Testing whether energies add for a three-term power-law potential in three dimensions

(a) A particle in three dimensions has H = −∇² + V with V = r² + 4r − 16/r (ħ²/2m = 1). E₀ is its lowest energy with angular momentum ℓ = 1. Writing ψ = rYf(r), with Y a spherical harmonic, makes f a radial function in 5 dimensions, with ∇²f = f″ + 4f′/r and weight r⁴. Let e₁ and e₂ be the corresponding energies with V replaced by V₁ = −16/r and by V₂ = r² + 4r. Prove or refute the claim E₀ ≥ e₁ + e₂.
(b) E₀ is its lowest energy with angular momentum ℓ = 2. Writing ψ = r²Yf(r), with Y a spherical harmonic, makes f a radial function in 7 dimensions, with ∇²f = f″ + 6f′/r and weight r⁶. The rest is as in (a).
(c) E₀ is its lowest energy with angular momentum ℓ = 3. Writing ψ = r³Yf(r), with Y a spherical harmonic, makes f a radial function in 9 dimensions, with ∇²f = f″ + 8f′/r and weight r⁸. The rest is as in (a).

Bounds are rounded outwards (lower ones down, upper ones up). Percentages and bounds on e₁ + e₂ come from the rounded numbers as printed.

(a) Adding the two Hamiltonians counts the kinetic energy twice, so the claim is not automatic. For real W(r), integrating ‖f′ + Wf‖² by parts gives H = A†A + U, with A = d/dr + W and U = V + div W − W², where div W = W′ + 4W/r (it is enough to treat f that vanish near r = 0). As A†A ≥ 0, H ≥ inf U, and a number lies under U if the difference can be written with no negative term.

For V₁. With W = a, U = −a² + (4a − 16)/r, and inf U is largest near a = 4.00. For W = 4,
  div W = 16/r and W² = 16
  U = −16
so e₁ ≥ −16.

For V₂. With W = a, U = r² + 4r − a² + 4a/r, and inf U is largest near a = 1.83. For W = 2,
  div W = 8/r and W² = 4
  U = r² + 4r − 4 + 8/r
  r(U − 53/6) = r³ + 4r² − 77r/6 + 8 = r(r − 1)² + 6(r − 83/72)² + 23/864 ≥ 0
so e₂ ≥ 53/6 > 8.83.

For V. The state f = e^(−ar) has ⟨rⁿ⁺¹⟩/⟨rⁿ⟩ = (n + 5)/(2a), and kinetic energy a². So ⟨H⟩ = a² + 15/(2a²) + 10/a − 8a, which has a minimum near a = 4.35, and a = 4 gives E₀ ≤ 16 + 15/32 + 5/2 − 32 = −417/32 < −13.03.

So E₀ ≤ −13.03 < −7.17 ≤ e₁ + e₂, and the claim is false. Numerically (uncertified) e₁ ≈ −16.000, e₂ ≈ 10.312 and E₀ ≈ −13.210, so the sum is off by 40% of the kinetic energy (18.9).

(b) For real W(r), integrating ‖f′ + Wf‖² by parts gives H = A†A + U, with A = d/dr + W and U = V + div W − W², where div W = W′ + 6W/r (it is enough to treat f that vanish near r = 0).

For V₁. With W = a, U = −a² + (6a − 16)/r, and inf U is largest near a = 2.67. For W = 8/3,
  div W = 16/r and W² = 64/9
  U = −64/9
so e₁ ≥ −64/9 > −7.12.

For V₂. With W = a, U = r² + 4r − a² + 6a/r, and inf U is largest near a = 2.17. For W = 2,
  div W = 12/r and W² = 4
  U = r² + 4r − 4 + 12/r
  r(U − 12) = r³ + 4r² − 16r + 12 = (r − 4/3)²(r + 20/3) + 4/27 ≥ 0
so e₂ ≥ 12.

For V. Take f = φ = √r·e^(−4r), so that f′/φ = 1/(2r) − 4. Averaging over the normalized φ², ⟨rⁿ⁺¹⟩/⟨rⁿ⟩ = (n + 8)/8, so ⟨1/r²⟩ = 32/21, ⟨1/r⟩ = 8/7, ⟨r⟩ = 1 and ⟨r²⟩ = 9/8. Then
  kinetic = ⟨16 − 4/r + 1/(4r²)⟩ = 16 − 32/7 + 8/21 = 248/21
  potential = ⟨r² + 4r − 16/r⟩ = 9/8 + 4 − 128/7 = −737/56
and E₀ ≤ 248/21 − 737/56 = −227/168 < −1.35.

So E₀ ≤ −1.35 < 4.88 ≤ e₁ + e₂, and the claim is false. Numerically (uncertified) e₁ ≈ −7.111, e₂ ≈ 13.473 and E₀ ≈ −1.387, so the sum is off by 63% of the kinetic energy (12.3).

(c) For real W(r), integrating ‖f′ + Wf‖² by parts gives H = A†A + U, with A = d/dr + W and U = V + div W − W², where div W = W′ + 8W/r (it is enough to treat f that vanish near r = 0).

For V₁. With W = a, U = −a² + (8a − 16)/r, and inf U is largest near a = 2.00. For W = 2,
  div W = 16/r and W² = 4
  U = −4
so e₁ ≥ −4.

For V₂. With W = a, U = r² + 4r − a² + 8a/r, and inf U is largest near a = 2.44. For W = 2,
  div W = 16/r and W² = 4
  U = r² + 4r − 4 + 16/r
  r(U − 59/4) = r³ + 4r² − 75r/4 + 16 = (r − 3/2)²(r + 7) + 1/4 ≥ 0
so e₂ ≥ 59/4 = 14.75.

For V. Take f = φ = r² e^(−5r), so that f′/φ = 2/r − 5. Averaging over the normalized φ², ⟨rⁿ⁺¹⟩/⟨rⁿ⟩ = (n + 13)/10, so ⟨1/r²⟩ = 25/33, ⟨1/r⟩ = 5/6, ⟨r⟩ = 13/10 and ⟨r²⟩ = 91/50. Then
  kinetic = ⟨25 − 20/r + 4/r²⟩ = 25 − 50/3 + 100/33 = 125/11
  potential = ⟨r² + 4r − 16/r⟩ = 91/50 + 26/5 − 40/3 = −947/150
and E₀ ≤ 125/11 − 947/150 = 8333/1650 < 5.06.

So E₀ ≤ 5.06 < 10.75 ≤ e₁ + e₂, and the claim is false. Numerically (uncertified) e₁ ≈ −4.000, e₂ ≈ 16.476 and E₀ ≈ 5.000, so the sum is off by 67% of the kinetic energy (11.1).